Casimir bounds for a Heisenberg magnet on the infinite square bilayer

Site i has spin sᵢ and spin vector Sᵢ (ħ = 1), for which its name also stands. Letters name the sites of a cell, subscripts give the cell's coordinates, and H is the sum of h over all translations. Enclose the ground-state energy per cell, e₀, for
  (a) h = a₀₀·a₁₀ + a₀₀·a₀₁ + b₀₀·b₁₀ + b₀₀·b₀₁ + 3a₀₀·b₀₀, with all spins 3/2
  (b) h = a₀₀·a₁₀ + a₀₀·a₀₁ + b₀₀·b₁₀ + b₀₀·b₀₁ + 2a₀₀·b₀₀, with all spins 5/2
  (c) h = a₀₀·a₁₀ + a₀₀·a₀₁ + b₀₀·b₁₀ + b₀₀·b₀₁ + a₀₀·b₀₀, with all spins 5/2

(a) Giving each term its own lowest eigenvalue, e₀ ≥ −105/4. Larger blocks can do better, and the addition of angular momenta solves some of them. Translates of a term count as the same term.

If the spins of two groups of sites add up to p ≥ q, the scalar product of their spin vectors is at least −q(p + 1). Allowing stars (a site with some of its neighbours), write h as the sum of the left sides in
  2a₀₀·b₀₀ ≥ −2·(3/2)·(5/2) = −15/2
  (1/2)a₁₁·(a₁₀ + a₀₁ + b₁₁ + a₂₁ + a₁₂) ≥ −(1/2)·(3/2)·(17/2) = −51/8
  (1/2)b₁₁·(b₁₀ + b₀₁ + a₁₁ + b₂₁ + b₁₂) ≥ −51/8
The shared terms add up: 2 + 1/2 + 1/2 = 3 for a₀₀·b₀₀; (1/2)·2 = 1 for a₀₀·a₀₁, a₀₀·a₁₀, b₀₀·b₀₁, b₀₀·b₁₀. So e₀ ≥ −81/4 = −20.25. Allowing bipartite blocks (two groups with every bond between them) gains nothing.

For an upper bound, take the state, repeated under the translations (x, y) with x + y even, with
  a₀₀ᶻ = b₁₀ᶻ = −3/2, a₁₀ᶻ = b₀₀ᶻ = 3/2
A bond between separate factors of the state gives ⟨Sᵢᶻ⟩⟨Sⱼᶻ⟩. Two cells give e₀ ≤ [(−3/2)·(3/2) + (−3/2)·(3/2) + (3/2)·(−3/2) + (3/2)·(−3/2) + 3·(−3/2)·(3/2) + (3/2)·(−3/2) + (3/2)·(−3/2) + (−3/2)·(3/2) + (−3/2)·(3/2) + 3·(3/2)·(−3/2)]/2 = −63/4 = −15.75.

Hence −20.25 ≤ e₀ ≤ −15.75, a gap of 29% of the trial energy's depth below the spectrum's mean (at 0).

(b) Term by term, e₀ ≥ −105/2.

Allowing stars, write h as the sum of the left sides in
  a₀₀·b₀₀ ≥ −(5/2)·(7/2) = −35/4
  (1/2)a₁₁·(a₁₀ + a₀₁ + b₁₁ + a₂₁ + a₁₂) ≥ −(1/2)·(5/2)·(27/2) = −135/8
  (1/2)b₁₁·(b₁₀ + b₀₁ + a₁₁ + b₂₁ + b₁₂) ≥ −135/8
Here 1 + 1/2 + 1/2 = 2 for a₀₀·b₀₀; (1/2)·2 = 1 for a₀₀·a₀₁, a₀₀·a₁₀, b₀₀·b₀₁, b₀₀·b₁₀. So e₀ ≥ −85/2 = −42.5. Allowing bipartite blocks gains nothing.

For an upper bound, take the state, repeated under the translations (x, y) with x + y even, with
  a₀₀ᶻ = b₁₀ᶻ = 5/2, a₁₀ᶻ = b₀₀ᶻ = −5/2
Two cells give e₀ ≤ [(5/2)·(−5/2) + (5/2)·(−5/2) + (−5/2)·(5/2) + (−5/2)·(5/2) + 2·(5/2)·(−5/2) + (−5/2)·(5/2) + (−5/2)·(5/2) + (5/2)·(−5/2) + (5/2)·(−5/2) + 2·(−5/2)·(5/2)]/2 = −75/2 = −37.5.

Hence −42.5 ≤ e₀ ≤ −37.5, a gap of 13% of the trial energy's depth below the spectrum's mean (at 0).

(c) Term by term, e₀ ≥ −175/4.

Allowing stars, write h as the sum of the left sides in
  (1/2)a₁₁·(a₁₀ + a₀₁ + b₁₁ + a₂₁ + a₁₂) ≥ −135/8
  (1/2)b₁₁·(b₁₀ + b₀₁ + a₁₁ + b₂₁ + b₁₂) ≥ −135/8
Here (1/2)·2 = 1 for a₀₀·a₀₁, a₀₀·a₁₀, b₀₀·b₀₁, b₀₀·b₁₀; 1/2 + 1/2 = 1 for a₀₀·b₀₀. So e₀ ≥ −135/4 = −33.75. Allowing bipartite blocks gains nothing.

For an upper bound, take the state, repeated under the translations (x, y) with x + y even, with
  a₀₀ᶻ = b₁₀ᶻ = −5/2, a₀₁ᶻ = b₀₀ᶻ = 5/2
Two cells give e₀ ≤ [(−5/2)·(5/2) + (−5/2)·(5/2) + (5/2)·(−5/2) + (5/2)·(−5/2) + (−5/2)·(5/2) + (5/2)·(−5/2) + (5/2)·(−5/2) + (−5/2)·(5/2) + (−5/2)·(5/2) + (5/2)·(−5/2)]/2 = −125/4 = −31.25.

Hence −33.75 ≤ e₀ ≤ −31.25, a gap of 8.0% of the trial energy's depth below the spectrum's mean (at 0).